Rydberg blockade on a 14-site patch of the triangular lattice, at detuning Δ = 0

14 atoms sit on a triangular grid of spacing 1 (dots are empty):
 .   .   1   2   .   .
   .   3   4   .   .
 5   6   7   8   9  10
   .   .  11  12   .
 .   .  13  14   .   .
A radius of 1.9 blockades 38 pairs. No such pair may be doubly excited. In units of half the Rabi frequency, H = −Σ σˣᵢ − Δk on the allowed configurations, where k counts excited atoms and Δ = 0. Bound the lowest energy E₀.

Bounds, including those on Hψ/ψ, ⟨k⟩ and the cliques' levels, are rounded outwards (lower ones down, upper ones up). Widths come from the printed bounds.

Keeping the blockade only inside the cliques {1,2}, {3,4,7,8}, {5,6}, {9,10}, {11,12,13,14} enlarges the space, which can only lower the energy. Each clique is then a superatom whose drive grows as √size, with lowest level −√4 = −2 and −√2 > −1.415, so E₀ ≥ −2×2 − 3×1.415 = −8.245.

Off-diagonal elements are ≤ 0, so E₀ ≥ min Hψ/ψ for any ψ > 0 (Barta). The N(k) configurations with k excitations leave at most F(k) atoms free to be excited. Take ψ = 0.6ᵏ. Then Hψ/ψ (last column) is lowest for an excited set that leaves the most free:
k | N | such a set | its free atoms | F | −k/0.6 − 0.6F ≥
0 | 1 | {} | {1…14} | 14 | −8.4
1 | 14 | {5} | {1,2,4,7…14} | 11 | −8.27
2 | 53 | {5,10} | {1,2,4,7,8,11,13,14} | 8 | −8.14
3 | 70 | {1,5,10} | {8,11,13,14} | 4 | −7.4
4 | 34 | {1,8,10,13} | {5,6} | 2 | −7.87
5 | 4 | {1,5,8,10,13} | {} | 0 | −8.34
So this ψ gives E₀ ≥ −8.40. From above, ψ = 0.55ᵏ weights the rows by N×0.3025ᵏ ≈ 1, 4.24, 4.85, 1.94, 0.285, 0.0101. The unrounded weights give ⟨k⟩ ≥ 1.6998, so E₀ ≤ −(2/0.55)⟨k⟩ ≤ −6.18.

Now let ψ be any function of k. Barta gives E₀ ≥ −7.93 if every ratio r(k) = ψ(k+1)/ψ(k) has F(k)r(k) ≤ 7.93 − k/r(k−1). Rounding each down:
  r(0) = 7.93/14 → 0.566
  r(1) = (7.93 − 1/0.566)/11 → 0.56
  r(2) = (7.93 − 2/0.56)/8 → 0.544
  r(3) = (7.93 − 3/0.544)/4 → 0.603
  r(4) = (7.93 − 4/0.603)/2 → 0.648
and finally 7.93 − 5/0.648 ≈ 0.21 ≥ 0. This is a tridiagonal eigenproblem with squared off-diagonals (k+1)F(k) = 14, 22, 24, 16, 10. Rayleigh's upper bound replaces F(k) by its mean (k+1)N(k+1)/N(k), giving 14, 2²×53/14 ≈ 15.1, 3²×70/53 ≈ 11.9, 4²×34/70 ≈ 7.77, 5²×4/34 ≈ 2.94.

Or each excited atom brings its own factor:
atoms | neighbours | factor | true occupation ≈
5, 10 | 5: {3,6} | 0.71 | 0.31
1, 14 | 1: {2,3,4,7} | 0.63 | 0.19
2, 13 | 2: {1,3,4,8} | 0.63 | 0.19
6, 9 | 6: {3,4,5,7,11} | 0.63 | 0.12
3, 12 | 3: {1,2,4…8} | 0.32 | 0.02
4, 11 | 4: {1,2,3,6,7,8,9,11} | 0.32 | 0.04
7, 8 | 7: {1,3,4,6,8,11,12,13} | 0.63 | 0.08
Of the 176 configurations, none is worse than the first of these three:
  {1,6,8,10,13} excited, none free: −4/0.63 − 1/0.71 ≥ −7.758
  none excited, all free: −8×0.63 − 4×0.32 − 2×0.71 ≥ −7.740
  {3,10,11} excited, none free: −2/0.32 − 1/0.71 ≥ −7.659
So E₀ ≥ −7.758, against −8.40 with one factor.

Barta's and Rayleigh's bounds, each optimized separately, with parameters counted after symmetry and widths relative to the 6.5117 that driving provably gains:
  ψ(k), from the two tridiagonal eigenvalues (5 parameters): [−7.9223, −6.2326], 26%
  a factor per excited atom (7 parameters): [−7.7388, −6.4771], 19%
  × a function of k (11 parameters): [−7.0979, −6.4861], 9.4%
  × a factor per free atom (17 parameters): [−6.6386, −6.5092], 2.0%
  × pair factors at distance 2 in the blockade graph (36 parameters): [−6.5571, −6.5110], 0.71%
  eigenvector (all 176 configurations): [−6.5118, −6.5117]

Eigenvectors also give E₀ ≥ −6.0621 at Δ = −0.25 and −7.0138 at 0.25. By concavity in Δ, the ground state's ⟨k⟩ lies between 4(6.5117 − 6.0621) = 1.7984 and 4(7.0138 − 6.5117) = 2.0084.